A bound from hypervirial identities for a sextic potential on the line

A particle on the line has H = −d²/dx² + V with V = x⁶/2 (ħ²/2m = 1). E₀ is its lowest energy. Bound E₀ from below using only the relations between the moments of an eigenstate.

Bounds are rounded outwards (lower ones down, upper ones up). Gaps and percentages come from the rounded numbers as printed.

The ground state has no node, so work among even states. By symmetry all formulas are written for x > 0.

In an eigenstate the commutator of H with xⁿ⁺¹ d/dx averages to zero. Eliminating ψ′² by the equation of motion leaves E⟨xⁿ⟩ = ⟨xⁿV + xⁿ⁺¹V′/(2n + 2)⟩ − (n(n − 1)/4)⟨xⁿ⁻²⟩. A combination of these reads E⟨w⟩ = ⟨wU⟩, and if its weight w(x) is positive then E ≥ inf U.

Here
  n = 0: E = ⟨2x⁶⟩
  n = 2: E⟨x²⟩ = ⟨x⁸ − 1/2⟩
  n = 4: E⟨x⁴⟩ = ⟨4x¹⁰/5 − 3x²⟩
The weight w = x⁴ − 7x²/2 + 7/2 = (x² − 7/4)² + 7/16 gives wU = 4x¹⁰/5 − 7x⁸/2 + 7x⁶ − 3x² + 7/4, and
  (2x⁴ − 7x² + 7)(U − 1/3) = 8x¹⁰/5 − 7x⁸ + 14x⁶ − 2x⁴/3 − 11x²/3 + 7/6 = (x² − 1/2)²[(x² − 2)²(8x²/5 + 1) + 8x²/5 + 2/3] + 21x⁶/5 + x⁴/60 ≥ 0
so E₀ ≥ 1/3 > 0.333.

Add
  n = 6: E⟨x⁶⟩ = ⟨5x¹²/7 − 15x⁴/2⟩
The weight w = x⁶ + x⁴ − 9x² + 8 = x²(x² − 3/2)² + 4(x² − 45/32)² + 23/256 gives wU = 5x¹²/7 + 4x¹⁰/5 − 9x⁸ + 16x⁶ − 15x⁴/2 − 3x² + 9/2, and
  (x⁶ + x⁴ − 9x² + 8)(U − 9/16) = 5x¹²/7 + 4x¹⁰/5 − 9x⁸ + 247x⁶/16 − 129x⁴/16 + 33x²/16 = x²(x² − 3/2)²[(x² − 1/2)²(5x²/7 + 128/35) + 352x²/315 + 1/420] + 367x⁸/630 + 457x⁶/560 ≥ 0
so E₀ ≥ 9/16 > 0.562.

Upper bound. The mean energy of any trial state is at least E₀. The state ψ = e^(−ax²/2) has ⟨xⁿ⁺²⟩/⟨xⁿ⟩ = (n + 1)/(2a), and kinetic energy a/2. So ⟨H⟩ = a/2 + 15/(16a³), which has a minimum near a = 1.54, and a = 3/2 gives E₀ ≤ 3/4 + 5/18 = 37/36 < 1.028.

A more flexible state does better. Take ψ = (1 + x²)φ with φ = e^(−5x²/4), so that ψ′/φ = −5x³/2 − x/2. Averaging over the normalized φ², ⟨xⁿ⁺²⟩/⟨xⁿ⟩ = (n + 1)/5, so ⟨x²⟩ = 1/5, ⟨x⁴⟩ = 3/25, ⟨x⁶⟩ = 3/25, ⟨x⁸⟩ = 21/125 and ⟨x¹⁰⟩ = 189/625. Then
  norm = ⟨x⁴ + 2x² + 1⟩ = 3/25 + 2/5 + 1 = 38/25
  kinetic = ⟨25x⁶/4 + 5x⁴/2 + x²/4⟩ = 3/4 + 3/10 + 1/20 = 11/10
  potential = ⟨x¹⁰/2 + x⁸ + x⁶/2⟩ = 189/1250 + 21/125 + 3/50 = 237/625
and E₀ ≤ (11/10 + 237/625)/(38/25) = 1849/1900 < 0.974.

So 0.562 ≤ E₀ ≤ 0.974, a gap of 43% of the zero-point energy. Numerically (uncertified) E₀ ≈ 0.9627. On the same scale the lower bounds 0.333 and 0.562 miss it by 65% and 42%, and the upper bounds 1.028 and 0.974 by 6.8% and 1.2%.